The Ising ferromagnet in a field on a two-dimensional net with coordination 3, 5 and 6, from its Lee–Yang zeros

The infinite net has sites A, B, C and D in each cell (r₁,r₂). The bonds are A–B, A–D, A–D(0,−1), B–B(0,1), B–C(−1,−1), B–C(−1,1), C–C(0,1), C–D(0,−1), C–D(0,1), D–D(0,1) and their translates, where a bare letter means cell 0. Relative to all spins up, each bond of unlike spins has weight u = e^(−2βJ) = 3/5, and each down spin z = e^(−2βh) = 1/2. Bound p = lim (ln Z)/N per site.

Bounds, including that on the zeros' angle, are rounded outwards (lower ones down, upper ones up). Gaps come from the printed numbers.

By Lee and Yang all zeros lie at z = e^(iθ), so p is the mean of g(x) = ½ ln(1/4 + (1/2)x) over x = 2 − 2cos θ in [0, 4], and g's derivatives alternate in sign. The cluster expansion p = Σ bₖzᵏ gives cₖ = ⟨cos kθ⟩ = −k bₖ, and then ⟨x⟩ = 2 − 2c₁, ⟨x²⟩ = 6 − 8c₁ + 2c₂, and so on.

A cell has one site of coordination 3, one site of coordination 5 and two sites of coordination 6, ten bonds, one triangle and eleven four-rings. Expanding the density of down spins on Weitz's tree of self-avoiding walks gives, per cell of four sites:
4b₁ = u³ + u⁵ + 2u⁶, so c₁ ≈ −0.09677
4b₂ = (1/2)u⁶ + 2u⁷ + (5/2)u¹⁰ − 2u¹¹ − 5u¹², so c₂ ≈ −0.03815
4b₃ = u⁸ + (7/3)u⁹ + 3u¹¹ − 9u¹³ + 4u¹⁴ − (20/3)u¹⁵ − 25u¹⁶ + 11u¹⁷ + (62/3)u¹⁸, so c₃ ≈ −0.02726
4b₄ = 3u¹⁰ − (3/4)u¹² + 15u¹³ − 2u¹⁴ − 10u¹⁵ − 9u¹⁶ − 66u¹⁷ + 7u¹⁸ + 40u¹⁹ − (295/4)u²⁰ + 91u²¹ + 176u²² − 70u²³ − (203/2)u²⁴, so c₄ ≈ −0.01985
4b₅ = u¹¹ + 2u¹² − u¹³ + 21u¹⁴ + (56/5)u¹⁵ − 35u¹⁶ + 58u¹⁷ − 23u¹⁸ − 241u¹⁹ − 108u²⁰ − 74u²¹ + 295u²² + 622u²³ − 269u²⁴ + (176/5)u²⁵ + 769u²⁶ − 877u²⁷ − 1198u²⁸ + 466u²⁹ + (2732/5)u³⁰, so c₅ ≈ −0.01667
The next cₖ are about −0.0151, −0.0144, −0.0141.

For k = 0, 1, …, the moments mₖ = ⟨xᵏ⟩ begin 1, 34274/15625, then about 6.69785, 22.4998, 79.0983, 285.577. The means of (4 − x)xᵏ begin 28226/15625, then about 2.07629, 4.29160, 10.9009, 30.8159. These means, and the rules and series below, use the unrounded cₖ.

A Gauss, Radau or Lobatto rule replaces the spectrum by a few weighted nodes with the same moments up to order K, fixing none, one or both ends of x's range as nodes. The others are the roots of a polynomial that is orthogonal under the weight which vanishes at those ends. The rule integrates a Hermite interpolant of g, whose remainder has one sign, so rules with a node at 0 give lower bounds and the others upper bounds.
K = 1: Lobatto gives 0.4516 g(0) + 0.5484 g(4) ≈ −0.313 + 0.222, so p ≥ −0.091.
   Gauss gives g(2.194), so p ≤ 0.149.
K = 2: Radau gives 0.2816 g(0) + 0.7184 g(3.053) ≈ −0.195 + 0.206, so p ≥ 0.011.
   Radau gives 0.6337 g(1.149) + 0.3663 g(4) ≈ −0.061 + 0.149, so p ≤ 0.088.
K = 3: Lobatto gives 0.2005 g(0) + 0.51966 g(2.067) + 0.27986 g(4) ≈ −0.139 + 0.065 + 0.113, so p ≥ 0.039.
   Gauss, from the roots of x² − 4.13934x + 2.38193, gives 0.4551 g(0.6907) + 0.54491 g(3.4487) ≈ −0.1180 + 0.1853, so p ≤ 0.068.
K = 4: Radau, from the roots of x² − 5.07567x + 5.24099, gives 0.1536 g(0) + 0.40238 g(1.4426) + 0.4440 g(3.633) ≈ −0.1065 − 0.0059 + 0.1611, so p ≥ 0.048.
   Radau, from the roots of x² − 3.13268x + 1.22491, gives 0.3509 g(0.4580) + 0.42515 g(2.675) + 0.22392 g(4) ≈ −0.129 + 0.098 + 0.091, so p ≤ 0.060.

Gaps are relative to the last row's midpoint, p ≈ 0.0548.
K | p ≥ | p ≤ | gap/p
5 | 0.0523 | 0.0569 | 8.4%
6 | 0.0537 | 0.0557 | 3.6%
7 | 0.05431 | 0.05517 | 1.6%
8 | 0.05457 | 0.05495 | 0.69%
These rules and 8 exact moments took 2 s. Up to K = 1 the lower rules don't beat the trivial p ≥ 0. The cluster expansion begins with about 0.048384 + 0.0047682 + 0.0011359 + 0.00031015 ≈ 0.05460. Over a range of z, until the bounds grow wide, K = 8 gives:
z | p ≥ | p ≤
1/10 | 0.009877 | 0.009878
1/4 | 0.025549 | 0.025550
1/2 | 0.05457 | 0.05495
3/4 | 0.083 | 0.097

The magnetization is M = ⟨(3/4)/(1/4 + (1/2)x)⟩. That function's derivatives have the opposite signs, so the K = 8 rules swap sides and give 0.8698 ≤ M ≤ 0.8765. The lowest node of the upper rule for p, x = 0.151, proves that zeros come within 0.392 radians of z = 1.